Bounds from closed walks for the Hubbard model on the two-leg ladder at n = 1

Spin-½ electrons move on an infinite one-dimensional lattice with sites A and B in each cell. Each cell's bonds, with the far end's cell offset in brackets, are of two types:
  α (legs): A–A(1), B–B(1)
  β (rungs): A–B
Each site has three bonds.

  H = −Σ_bonds t T_ij + Σ_sites U d_i,

with T_ij = Σ_σ (c†_iσ c_jσ + h.c.), n_i = n_i↑ + n_i↓ and d_i = n_i↑ n_i↓. Here t = 1 and U = 1. There is n = 1 electron per site, and e is the ground-state energy per site. What do closed walks prove about e and ⟨d⟩?

Bounds are rounded outwards (lower ones down, upper ones up), and a tiny safety margin can shift even round values. Gaps come from the printed bounds, as does the percentage after “at least”, which is rounded down.

The Langer–Mattis bound. The lattice is bipartite, so averaging over particle–hole conjugation makes every ⟨n_iσ⟩ = ½. Then b_iσ = (2n_i,−σ − 1)c_iσ has {b, b†} = 1 and ⟨{c, b†}⟩ = 0, so c and b obey Pauli's principle as two orbitals would. Since d = (c†b + b†c)/4 + n_σ/2, H is quadratic in them apart from U/4 per site, and a level ε of the hopping matrix gives the block [[ε, 0.125], [0.125, 0]] for each spin. Filling the negative levels gives
  e ≥ 0.25 − avg √(ε² + 0.0625),
where avg is the mean over that matrix's spectrum. The Fermi sea in a staggered magnetic field ±Δ has ⟨d_i⟩ = ¼ − m_i², m_i being its staggered shift of ⟨n_i↑⟩. With |U|m² ≥ 2Δm − Δ²/|U|,
  e ≤ 0.25 + Δ² − avg √(ε² + Δ²).

At wave number k the levels solve ε² + (4 cos k)ε + 1 + 2 cos 2k = 0. Let w count the walks of j steps to each site. Then Σw², averaged over the start, is M_2j = avg ε^2j.
  From A (and likewise B), by j:
    1: 1 on A(−1), B, A(1). Σw² = 3.
    2: 3 on A; 2 on B(−1), B(1); 1 on A(−2), A(2). Σw² = 19.
    3: 7 on B; 6 on A(−1), A(1); 3 on B(−2), B(2); 1 on A(−3), A(3). Σw² = 141.
    4: 19 on A; 16 on B(−1), B(1); 10 on A(−2), A(2); 4 on B(−3), B(3); 1 on A(−4), A(4). Σw² = 1107.
    5: 51 on B; 45 on A(−1), A(1); 30 on B(−2), B(2); 15 on A(−3), A(3); 5 on B(−4), B(4); 1 on A(−5), A(5). Σw² = 8953.
    6: 141 on A; 126 on B(−1), B(1); 90 on A(−2), A(2); 50 on B(−3), B(3); 21 on A(−4), A(4); 6 on B(−5), B(5); 1 on A(−6), A(6). Σw² = 73789.
So M_2 = 3, M_4 = 19, M_6 = 141, M_8 = 1107, M_10 = 8953 and M_12 = 73789.

In x = ε², the square root has negative even derivatives and positive odd ones. So Gauss's quadrature overestimates its mean, and Radau's, with an extra node at x = 0, underestimates it.
  One Gauss node, at M_2: e ≥ 0.25 − √(3 + 0.0625) ≥ −1.5000.
  One Radau node, at M_4/M_2 = 19/3 with weight M_2²/M_4 = 9/19, and Δ = 0.29: 0.25 + 0.0841 − (10/19) × 0.29 − (9/19)√(19/3 + 0.0841) gives e ≤ −1.0184.
More nodes are zeros of the orthogonal polynomials P_(j+1) = εP_j − a_j P_(j−1), with a_j = 3, 10/3, 31/15, 303/155, 8530/3131, 330863/172306. Each sum is of weight × square root, and its bound is certified from unrounded values.
  Gauss, to M_6: 5x² − 42x + 31 = 0 at 0.817693 and 7.582307; 0.677394 × 0.938186 + 0.322606 × 2.764924 ≈ 1.527503, so e ≥ −1.2776.
  Radau, to M_8, Δ = 0.21: 31x² − 321x + 576 = 0 at 2.30949 and 8.04535; 0.35069 × 0.21000 + 0.38772 × 1.53414 + 0.26159 × 2.84420 ≈ 1.41248, so e ≤ −1.1183.
  Gauss, to M_10: 101x³ − 1321x² + 4188x − 1706 = 0 at 0.47631, 4.24092 and 8.36198; 0.56099 × 0.73404 + 0.22766 × 2.07447 + 0.21135 × 2.90250 ≈ 1.49751, so e ≥ −1.2476.
  Radau, to M_12, Δ = 0.16: 1706x³ − 25589x² + 104661x − 89684 = 0 at 1.16090, 5.30914 and 8.52937; 0.23802 × 0.16000 + 0.39226 × 1.08927 + 0.18908 × 2.30971 + 0.18064 × 2.92489 ≈ 1.43043, so e ≤ −1.1548.
Walks of 16 steps give −1.2382 ≤ e ≤ −1.1684, and of 24 steps give −1.2308 ≤ e ≤ −1.1772, and of 32 steps give −1.2291 ≤ e ≤ −1.1813, in <0.1 s. By Radau's rule the lower formula is at most −1.2274.

Anderson's bound instead spreads one cell of H − μN over equivalent terms of an operator h on the sites A0 B0 A1 B1 A2 B2, numbered from 1, and takes its lowest level over all particle numbers. Sites are named by position, so B1 is site B of cell 1. The best weights, at μ = 0.02, round to
  h = −2(T_13 + T_24 + T_35 + T_46)/4 − 0.33(T_12 + T_56)/2 − 0.67 T_34 + 0.61(d_1 + d_2 + d_5 + d_6)/4 + 1.39(d_3 + d_4)/2 + 0.33(n_1 + n_2 + n_5 + n_6)/4 − 0.37(n_3 + n_4)/2.
With 0, 1, 2, … electrons the lowest levels are about 0.00, −1.27, −2.39, −2.64, −2.85, −2.893, −2.902, −2.58, −2.21, −1.69, −1.11, 0.32, 1.92. The proved minimum gives e ≥ [−2.9022 + 0.02 × 2]/2 = −1.4311.
Below, U varies, and the best bounds' gap is relative to |upper bound|.
U | Langer–Mattis | cluster | upper bound | gap
0.25 | −1.3812 | −1.6051 | −1.3652 | 1.2%
0.5 | −1.3262 | −1.5453 | −1.3036 | 1.7%
1 | −1.2291 | −1.4311 | −1.1813 | 4.0%
2 | −1.0720 | −1.2244 | −0.9495 | 13%
4 | −0.8480 | −0.8961 | −0.6321 | 34%
The cluster is better in no row. At large U the two formulas tend to −6/|U| and −3/|U|.

At U = 1, a matrix-product state of bond dimension 100 improves the upper bound to −1.1918, so at least 21% of the gap between the two 32-step bounds lies on the upper side. Thus −1.2291 ≤ e ≤ −1.1918. The lower bound comes from walks of 32 steps, by a separate certificate that is not shown. Since e is concave in U with slope ⟨d⟩, the chord to U = 2 gives ⟨d⟩ ≥ (−1.0720 + 1.1918)/1 ≥ 0.119, and that to U = 0 gives ⟨d⟩ ≤ (−1.1918 + 1.4411)/1 ≤ 0.250, no better than the obvious ¼. The bound −1.4411 at U = 0 is from the same Gauss rule. Uncertified, the 32-step lower bound's slope is 0.179, and the best trial state has 0.215.